Zero-point energy of ⁷⁵As³⁵Cl⁺ from local energies

The ²Π state of ⁷⁵As³⁵Cl⁺, not rotating and with electron spin ignored, is modelled in cm⁻¹ on the whole line by

H = −1.591 d²/dx² + V, V = 43760y² − 1600y³ + 1700y⁴, y = 1 − e⁻ˣ < 1.

Here x = 1.5(r − 2.05) for a bond length r in Å, and the reduced mass 23.841 u gives the kinetic coefficient K = 1.591. V was fitted to CCSD(T)/def2-TZVPP energies from 1.86 to 2.33 Å (rms error 0.3 cm⁻¹ about its unrounded minimum) and made to keep a single well outside that range; the rounded numbers define H.

Enclose the lowest eigenvalue E₀, and test the spectroscopic formulas for ⁷⁵As³⁵Cl⁺ against it. All claims are about this model, not about experiment.

Bounds, including any figure marked "at least", are rounded outwards (lower ones down, upper ones up). Slacks and percentages come from the printed numbers.

Expanding, V = 43760(x² − 1.037x³ + 0.677x⁴ + …). Perturbation theory then gives levels Y₀₀ + ωₑ(v + ½) − ωₑxₑ(v + ½)², with ωₑ = 2√(1.591·43760) = 527.720229, ωₑxₑ = 1.589534 and Dunham's constant Y₀₀ = 0.029984.

A Morse curve D(y − η)² has levels (2v + 1)√(KD)(1 − η) − K(v + ½)². With D = 43388.9 and η = 3×10⁻⁵, V minus that curve is about −3.905×10⁻⁵ + 2.603y + 371.1y² − 1600y³ + 1700y⁴, which is at least −0.005 (lowest at y = −0.003). So

E₀ ≥ √(1.591·43388.9)·0.99997 − 1.591/4 − 0.005 ≥ 262.32.

For A = d/dx + W(y), H = K A†A + U with U = V − KW² + K(1 − y)dW/dy, so E₀ ≥ min U. A linear W repeats the Morse comparison. A term wy² in W would cancel the −1600y³ at w ≈ −3.03, and keeps U bounded below for |w| < √(1700/1.591) = 32.7. Take

W = −0.51827 + 165.874y − 3.03y²,
U ≈ 263.4782 + 0.001648y − 10.42y² − 0.7325y³ + 1685y⁴.

U has minima 263.4621 at y = −0.055 and 263.4620 at y = 0.056, so E₀ ≥ 263.462. That removes 97% of the Morse bound's slack. It is still 0.031 under the best upper bound below, 263.4925899. In an uncertified grid solution the discarded K⟨A†A⟩ accounts for under 10⁻⁵ cm⁻¹, and the rest is the mean of U above the bound.

From above, take φ = exp(−165.47x − 166e⁻ˣ). Integrating by parts, 332⟨yⁿ⁺¹⟩ = (1.06 − n)⟨yⁿ⟩ + n⟨yⁿ⁻¹⟩, so ⟨y⟩ = 0.003193, ⟨y²⟩ = 0.00301262520, ⟨y³⟩ = 1.0704×10⁻⁵ and ⟨y⁴⟩ = 2.7160×10⁻⁵. The kinetic energy is 1.591·165.47/2, and

E₀ ≤ ⟨H⟩ ≈ 131.631385 + 131.832479 − 0.017126 + 0.046172, at most 263.49291.

The local energy Hφ/φ ≈ 263.659 + 15.85y − 81.6y² − 1600y³ + 1700y⁴ has variance σ² = 0.47593. Also V ≥ 43300y², which puts E₁ above 783.8. Temple's inequality, E₀ ≥ ⟨H⟩ − σ²/(E₁ − ⟨H⟩), then lowers ⟨H⟩ by 0.47593/(783.8 − 263.49291) ≈ 0.000915, to E₀ ≥ 263.49199.

Now multiply φ by a polynomial F(y). Any positive ψ gives Barta's bound E₀ ≥ min Hψ/ψ, which is the factorization with W = −ψ′/ψ; a linear program chooses F for it. Temple's bound uses the F of lowest energy (Ritz's). Each slack is the distance below 263.4925899, relative to the anharmonic shift |E₀ − ωₑ/2| = 0.368.

degree ≤ | Barta | slack | Temple | slack | Ritz (upper) | time
0 | 92.05 | 46600% | 263.49199 | 0.16% | 263.49291 | 200 ms
2 | 246.33 | 4660% | 263.49198 | 0.17% | 263.49288 | 400 ms
4 | 263.458 | 9.4% | 263.4925898 | 2.7×10⁻⁵% | 263.4925899 | 500 ms
6 | 263.492554 | 0.0098% | 263.4925898 | 2.7×10⁻⁵% | 263.4925899 | 800 ms
8 | 263.4925888 | 0.00030% | 263.4925898 | 2.7×10⁻⁵% | 263.4925899 | 1.3 s

Barta's certificate for degree ≤ 6 is F = 1 − 0.01161706y + 0.0526844y² + 1.05091y³ − 0.0204y⁴ + 0.0396y⁵ + 0.609y⁶. Its local energy dips to 263.4925541 at y = −0.108, 263.4925542 at y = −0.008, 263.4925543 at y = 0.087 and 263.5383940 at y = 0.790, while φ has an rms width of 0.055 in y. Sturm's theorem shows that neither F nor (H − 263.492554)(Fφ)/φ has a root with y ≤ 1.

Barta's bound passes Temple's for φ alone at degree 6. For ⁷⁵As³⁵Cl⁺ the best enclosure is 263.4925898 ≤ E₀ ≤ 263.4925899 cm⁻¹. Hence ωₑ/2 = 263.860 is too high by at least 0.36, ωₑ/2 − ωₑxₑ/4 = 263.4627 is too low by at least 0.029 and ωₑ/2 − ωₑxₑ/4 + Y₀₀ = 263.492715 is too high by at least 0.00012.

Gaps and ratios use the printed bounds unless stated. Intermediate decimals and uncertified values are each rounded from full precision. The final lower bound is the table's at degree 4, and the worked certificates are lower rungs.